Anticommuting sets for the XY model on an infinite stub chain

Each site has a spin ½ with Pauli matrices X, Y, Z, and a string is a product of these. H is the sum of h over all shifts of the site numbers by multiples of 3. Enclose the ground-state energy per cell, e₀, for
  (a) h = −X₁X₂ + 3X₁X₃ − X₃X₄ − Y₁Y₂ + Y₁Y₃ + Y₃Y₄
  (b) h = 4X₁X₂ + 2X₁X₃ + 2X₃X₄ + Y₁Y₂ + Y₁Y₃ + Y₃Y₄
  (c) h = −X₁X₂ − 3X₁X₃ − X₃X₄ − Y₁Y₂ − 3Y₁Y₃ − 3Y₃Y₄

Bounds are rounded outwards (lower ones down, upper ones up). Percentages come from the rounded numbers as printed.

(a) Giving each term its own lowest eigenvalue, e₀ ≥ −8. After averaging the state over shifts, a string and its shifts have the same mean. These terms anticommute:
  X₁X₂ with Y₁Y₃
  X₁X₃ with Y₁Y₂, Y₃Y₄
  X₃X₄ with Y₁Y₃, Y₄Y₅, Y₄Y₆
  Y₃Y₄ with X₄X₅, X₄X₆
A sum Σ aP of mutually anticommuting strings squares to Σ a², so it is at least −√(Σ a²). Splitting the terms into such groups,
  −X₁X₂ + Y₁Y₃ ≥ −√(1 + 1) = −√2
  3X₁X₃ + Y₃Y₄ ≥ −√(9 + 1) = −√10
  −X₃X₄ − Y₄Y₅ ≥ −√(1 + 1) = −√2
and e₀ ≥ −2√2 − √10 ≥ −5.9908.

Putting a = ⟨P⟩ gives Σ⟨P⟩² ≤ 1 on any such set. These inequalities can be added with weights, even where the sets overlap. The weighted sets
  5 × {X₁X₃, Y₁Y₂}
  2 × {X₁X₂, Y₁Y₃}
  3 × {X₃X₄, Y₁Y₃}
  4 × {X₁X₃, Y₃Y₄}
  1 × {Y₃Y₄, X₄X₅}
add up to 3⟨X₁X₂⟩² + 9⟨X₁X₃⟩² + 3⟨X₃X₄⟩² + 5⟨Y₁Y₂⟩² + 5⟨Y₁Y₃⟩² + 5⟨Y₃Y₄⟩² ≤ 15. By Cauchy–Schwarz, with each squared coupling divided by its coefficient in that sum,
  ⟨h⟩² ≤ 15·(1/3 + 9/9 + 1/3 + 1/5 + 1/5 + 1/5) = 34,
so e₀ ≥ −√34 ≥ −5.8310.

For an upper bound, start from the uniform mixture with X₁X₂ = X₃X₄ = 1, X₁X₃ = −1, repeated every three sites. With c = cos θ and s = sin θ, U = exp(iθG/2) has U†PU = cP + i·sPG if P anticommutes with G. Apply U, with all its repeats, in turn for
  G = Z₁X₂Y₃, c₁ = 24/25, s₁ = 7/25
  G = Z₁Y₂X₃, c₂ = 24/25, s₂ = 7/25
Only products of the fixed strings have nonzero means in the starting state, so ⟨X₁X₂⟩ = c₁ = 24/25, ⟨X₁X₃⟩ = −c₂ = −24/25, ⟨X₃X₄⟩ = c₁²c₂ = 13824/15625, ⟨Y₁Y₂⟩ = s₂ = 7/25, ⟨Y₁Y₃⟩ = −s₁ = −7/25, ⟨Y₃Y₄⟩ = 0. This gives ⟨h⟩ = −24/25 + 3·(−24/25) − 13824/15625 − 7/25 − 7/25 ≤ −5.2847.

Hence −5.8310 ≤ e₀ ≤ −5.2847, a gap of 10% of the trial energy's depth below the spectrum's mean (at 0). A ring of 12 sites gives −5.373 (uncertified).

(b) Term by term, e₀ ≥ −11. Grouping the terms,
  4X₁X₂ + Y₁Y₃ ≥ −√(16 + 1) = −√17
  2X₁X₃ + Y₃Y₄ ≥ −√(4 + 1) = −√5
  2X₃X₄ + Y₄Y₅ ≥ −√(4 + 1) = −√5
and e₀ ≥ −2√5 − √17 ≥ −8.5953.

The weighted sets
  3 × {X₁X₃, Y₁Y₂}
  2 × {X₁X₂, Y₁Y₃}
  2 × {X₃X₄, Y₁Y₃}
  4 × {Y₃Y₄, X₄X₅}
  1 × {X₃X₄, Y₄Y₅}
add up to 6⟨X₁X₂⟩² + 3⟨X₁X₃⟩² + 3⟨X₃X₄⟩² + 4⟨Y₁Y₂⟩² + 4⟨Y₁Y₃⟩² + 4⟨Y₃Y₄⟩² ≤ 12. By Cauchy–Schwarz,
  ⟨h⟩² ≤ 12·(16/6 + 4/3 + 4/3 + 1/4 + 1/4 + 1/4) = 73,
so e₀ ≥ −√73 ≥ −8.5441.

For an upper bound, take the state (unnormalized, with Z = 1 on ↑), repeated every three sites:
  5|↑↑↑⟩ + 6|↑↑↓⟩ − 7|↑↓↑⟩ − 6|↑↓↓⟩ + 6|↓↑↑⟩ + 7|↓↑↓⟩ − 6|↓↓↑⟩ − 5|↓↓↓⟩ on sites 3, 4 and 5, with ⟨X₃⟩ = 72/73, ⟨Y₃⟩ = ⟨Y₄⟩ = 0, ⟨X₄⟩ = −71/73, ⟨X₃X₄⟩ = ⟨X₄X₅⟩ = −72/73, ⟨Y₃Y₄⟩ = ⟨Y₄Y₅⟩ = −12/73
A term's mean is the product of its parts' means in the blocks. This gives ⟨h⟩ = 4·(−72/73) + 2·(−71/73)·(72/73) + 2·(−72/73) − 12/73 − 12/73 ≤ −8.1651.

Hence −8.5441 ≤ e₀ ≤ −8.1651, a gap of 4.6% of the trial energy's depth below the spectrum's mean (at 0). A ring of 12 sites gives −8.251.

(c) Term by term, e₀ ≥ −12. Grouping the terms,
  −X₁X₂ − 3Y₁Y₃ ≥ −√(1 + 9) = −√10
  −3X₁X₃ − 3Y₃Y₄ ≥ −√(9 + 9) = −3√2
  −X₃X₄ − Y₄Y₅ ≥ −√(1 + 1) = −√2
and e₀ ≥ −4√2 − √10 ≥ −8.8192.

The weighted sets
  2 × {X₁X₃, Y₁Y₂}
  3 × {X₁X₂, Y₁Y₃}
  3 × {X₃X₄, Y₁Y₃}
  6 × {X₁X₃, Y₃Y₄}
add up to 3⟨X₁X₂⟩² + 8⟨X₁X₃⟩² + 3⟨X₃X₄⟩² + 2⟨Y₁Y₂⟩² + 6⟨Y₁Y₃⟩² + 6⟨Y₃Y₄⟩² ≤ 14. By Cauchy–Schwarz,
  ⟨h⟩² ≤ 14·(1/3 + 9/8 + 1/3 + 1/2 + 9/6 + 9/6) = 889/12,
so e₀ ≥ −8.6072.

For an upper bound, take the state, repeated every three sites:
  3|↑↑↑⟩ − 5i|↑↑↓⟩ − 4i|↑↓↑⟩ − 6|↑↓↓⟩ − 6i|↓↑↑⟩ − 4|↓↑↓⟩ − 5|↓↓↑⟩ + 3i|↓↓↓⟩ on sites 1, 2 and 3, with ⟨X₁⟩ = ⟨X₃⟩ = 0, ⟨Y₁⟩ = −38/43, ⟨Y₃⟩ = −39/43, ⟨X₁X₂⟩ = 9/43, ⟨X₁X₃⟩ = 18/43, ⟨Y₁Y₂⟩ = 39/43, ⟨Y₁Y₃⟩ = 42/43
This gives ⟨h⟩ = −9/43 − 3·(18/43) − 39/43 − 3·(42/43) − 3·(−39/43)·(−38/43) ≤ −7.7068.

Hence −8.6072 ≤ e₀ ≤ −7.7068, a gap of 12% of the trial energy's depth below the spectrum's mean (at 0). A ring of 12 sites gives −7.835.